Slowest relaxation of a stirred mixture of 4 species

N particles react by
2A ⇌ B + C, k = 1 forward, 9 back
2A ⇌ 2C, k = 1 forward, 9 back
A + B ⇌ 2C, k = 1 forward, 3 back
A + C ⇌ A + D, k = 2 forward, 1 back
2B ⇌ 2D, k = 4 forward, 1 back
B + C ⇌ B + D, k = 2 forward, 1 back
B + C ⇌ C + D, k = 2 forward, 1 back
at rates k·nn′/N, or k·n(n − 1)/N for like reactants. Bound the master equation's least nonzero decay rate Δ, over all compositions, as N → ∞.

All bounds are rounded outwards (lower ones down, upper ones up). The percentage width comes from the printed bounds.

Write dp/dt = −Hp/N. Detailed balance holds at A:B:C:D = 3:1:1:2, so H is similar to a sum of positive terms hᵢⱼ, one for each pair of particles. Two particles: H = [[4,0,−9,0,−18,0], [0,1,0,0,−6,0], [−2,0,13,−1,0,−1], [0,0,−2,1,0,0], [−2,−1,0,0,24,0], [0,0,−2,0,0,1]] on AA,AB,BC,BD,CC,CD; H = [[2,−1], [−2,1]] on AC,AD; H = [[8,−2], [−8,2]] on BB,DD. So a pair term has norm at most 25.989.

Upper bounds. The fractions obey a′ = −4a² − ab + 18bc + 21c², b′ = a² − ab − 8b² − 11bc + 3c² + cd + 2d², c′ = 3a² + 2ab − 2ac + ad − 11bc + bd − 24c², d′ = 2ac − ad + 8b² + 4bc − bd − cd − 2d². Near an equilibrium, linear observables are eigenfunctions up to an error of order 1/√N, so each nonzero eigenvalue x of the linearized dynamics is at least Δ. Its matrix is minus the Jacobian. For example, by composition A:B:C:D,
3:1:1:2 has [[25,−15,−60,0], [−5,30,3,−9], [−20,3,65,−4], [0,−18,−8,13]]/7, x(49x³ − 931x² + 4407x − 4725) = 0, so Δ ≤ 1.5228.

Lower bounds. H² sums products of pair terms that coincide (≥ 0), share one particle (T) or are disjoint (R ≥ 0). If T + tR ≥ κH for n particles and some fixed t, averaging over the n-subsets of N particles gives T + tR(n − 3)/(N − 3) ≥ κH(N − 2)/(n − 2). For large N the left side is at most H², so Δ ≥ κ/(n − 2).

Lower bounds on Δ as n grows. Knabe's version uses only the n-particle gap ε and the pair term's norm, and the other columns are κ/(n − 2):
n | largest matrix | gap ε of H ≥ | Knabe (ε − 25.989)/(n − 2) | t = 0 | t = 1 | t = 100 | seconds
3 | 20 | 0.6426 | none | fails (≈ −11) | fails (≈ −11) | fails (≈ −11) | 0.02
4 | 35 | 1.663 | none | fails (≈ −4.7) | fails (≈ −3.8) | 0.867 | 0.03
5 | 56 | 2.986 | none | fails (≈ −2.6) | fails (≈ −1.4) | 1.479 | 0.04
7 | 120 | 6.527 | none | fails (≈ −0.88) | 0.490 | 1.505 | 0.07
10 | 286 | 12.08 | none | fails (≈ −0.021) | 1.04 | 1.5131 | 0.3

So 1.5131 ≤ Δ ≤ 1.5228, a width of 0.64% of the upper bound. A worst state (uncertified) at n = 10, t = 100 has mean composition 42:13:14:31%, against 43:14:14:29% for the best equilibrium above.